Three-spin clusters in a Heisenberg magnet on an infinite kagome strip

Site i has spin sᵢ and spin vector Sᵢ (ħ = 1). H is the sum of h over all shifts of the site numbers by multiples of 5. Enclose the ground-state energy per cell, e₀, for
  (a) h = S₁·S₂ + S₁·S₃ + 2S₂·S₃ + 2S₂·S₆ + 4S₃·S₄ + 4S₃·S₅ + 4S₄·S₅ + S₅·S₉, with all spins 1/2
  (b) h = 4S₁·S₂ + 3S₁·S₃ + S₂·S₃ + S₂·S₆ + 3S₃·S₄ + S₃·S₅ + 4S₄·S₅ + S₅·S₉, with all spins 1/2

Bounds are rounded outwards (lower ones down, upper ones up). Percentages come from the rounded numbers as printed.

(a) Giving each term its own lowest eigenvalue, e₀ ≥ −57/4. On the doublets of three spins ½, the swaps 2Sᵢ·Sⱼ + ½ act as reflections in mirrors 60° apart. So a cluster with couplings u, v, w has the levels −(u + v + w)/4 ± R/2, with R² = u² + v² + w² − uv − uw − vw, and a quartet at (u + v + w)/4. Translates of a term count as the same term. Split h into these parts:
  S₁·S₂ + S₁·S₃ + S₂·S₃ has R² = 1 + 1 + 1 − 1 − 1 − 1 = 0, minimum −3/4
  S₂·S₃ + 2S₂·S₆ has R² = 1 + 4 − 2 = 3, minimum −3/4 − √3/2
  (23/6)S₃·S₄ + (23/6)S₃·S₅ + (23/6)S₄·S₅ has R² = 529/36 + 529/36 + 529/36 − 529/36 − 529/36 − 529/36 = 0, minimum −23/8
  (1/6)S₃·S₅ + (1/3)S₅·S₉ has R² = 1/36 + 1/9 − 1/18 = 1/12, minimum −1/8 − √3/12
  (1/6)S₄·S₅ + (1/3)S₅·S₉ has R² = 1/12, minimum −1/8 − √3/12
  (1/3)S₅·S₉ + (1/6)S₈·S₉ has R² = 1/9 + 1/36 − 1/18 = 1/12, minimum −1/8 − √3/12
The shared terms add up: 1 + 1 = 2 for S₂·S₃; 23/6 + 1/6 = 4 for S₃·S₄, S₃·S₅, S₄·S₅; 1/3 + 1/3 + 1/3 = 1 for S₅·S₉. So e₀ ≥ −19/4 − 3√3/4 ≥ −6.0491.

For an upper bound, take the state, repeated every ten sites, with
  S₂ and S₃ + S₆ (spin 1) coupled to spin 1/2 up, with scalar product −1 and ⟨S₂ᶻ⟩ = −1/6, ⟨S₃ᶻ⟩ = ⟨S₆ᶻ⟩ = 1/3
  S₈ + S₁₁ (spin 1) and S₇ coupled to spin 1/2 down, with scalar product −1 and ⟨S₇ᶻ⟩ = 1/6, ⟨S₈ᶻ⟩ = ⟨S₁₁ᶻ⟩ = −1/3
  the singlets S₄·S₅ = S₉·S₁₀ = −3/4
In a group of sites at its largest spin p, Sᵢ acts as sᵢ/p times the group's spin, and an inner bond gives sᵢsⱼ. The moments follow from a rule: if spins p and q are coupled to total spin S with Sᶻ = S, the first has the mean z component [S(S+1) + p(p+1) − q(q+1)]/(2S + 2). A bond between separate factors of the state gives ⟨Sᵢᶻ⟩⟨Sⱼᶻ⟩. Two cells give e₀ ≤ [(−1/3)·(−1/6) + (−1/3)·(1/3) + 2·(−1/2) + 2·(−1/2) + 4·(−3/4) + (1/3)·(1/6) + (1/3)·(−1/3) + 2·(−1/2) + 2·(−1/2) + 4·(−3/4)]/2 = −91/18 ≤ −5.0555.

Hence −6.0491 ≤ e₀ ≤ −5.0555, a gap of 20% of the trial energy's depth below the spectrum's mean (at 0). A ring of 10 sites gives −5.414 (uncertified).

(b) Term by term, e₀ ≥ −27/2. Split h into these parts:
  3S₁·S₂ + 3S₁·S₃ + S₂·S₃ has R² = 9 + 9 + 1 − 9 − 3 − 3 = 4, minimum −11/4
  S₁·S₂ + S₂·S₆ has R² = 1 + 1 − 1 = 1, minimum −1
  3S₃·S₄ + S₃·S₅ + 3S₄·S₅ has R² = 9 + 1 + 9 − 3 − 9 − 3 = 4, minimum −11/4
  S₄·S₅ + S₅·S₉ has R² = 1, minimum −1
Here 3 + 1 = 4 for S₁·S₂, S₄·S₅. So e₀ ≥ −15/2 = −7.5.

For an upper bound, take the state, repeated every five sites, with
  S₁ and S₂ + S₃ (spin 1) coupled to spin 1/2 up, with scalar product −1 and ⟨S₁ᶻ⟩ = −1/6, ⟨S₂ᶻ⟩ = ⟨S₃ᶻ⟩ = 1/3
  the singlet S₄·S₅ = −3/4
This gives ⟨h⟩ = 4·(−1/2) + 3·(−1/2) + 1/4 + (1/3)·(−1/6) + 4·(−3/4) = −227/36 ≤ −6.3055.

Hence −7.5 ≤ e₀ ≤ −6.3055, a gap of 19% of the trial energy's depth below the spectrum's mean (at 0). A ring of 10 sites gives −6.747.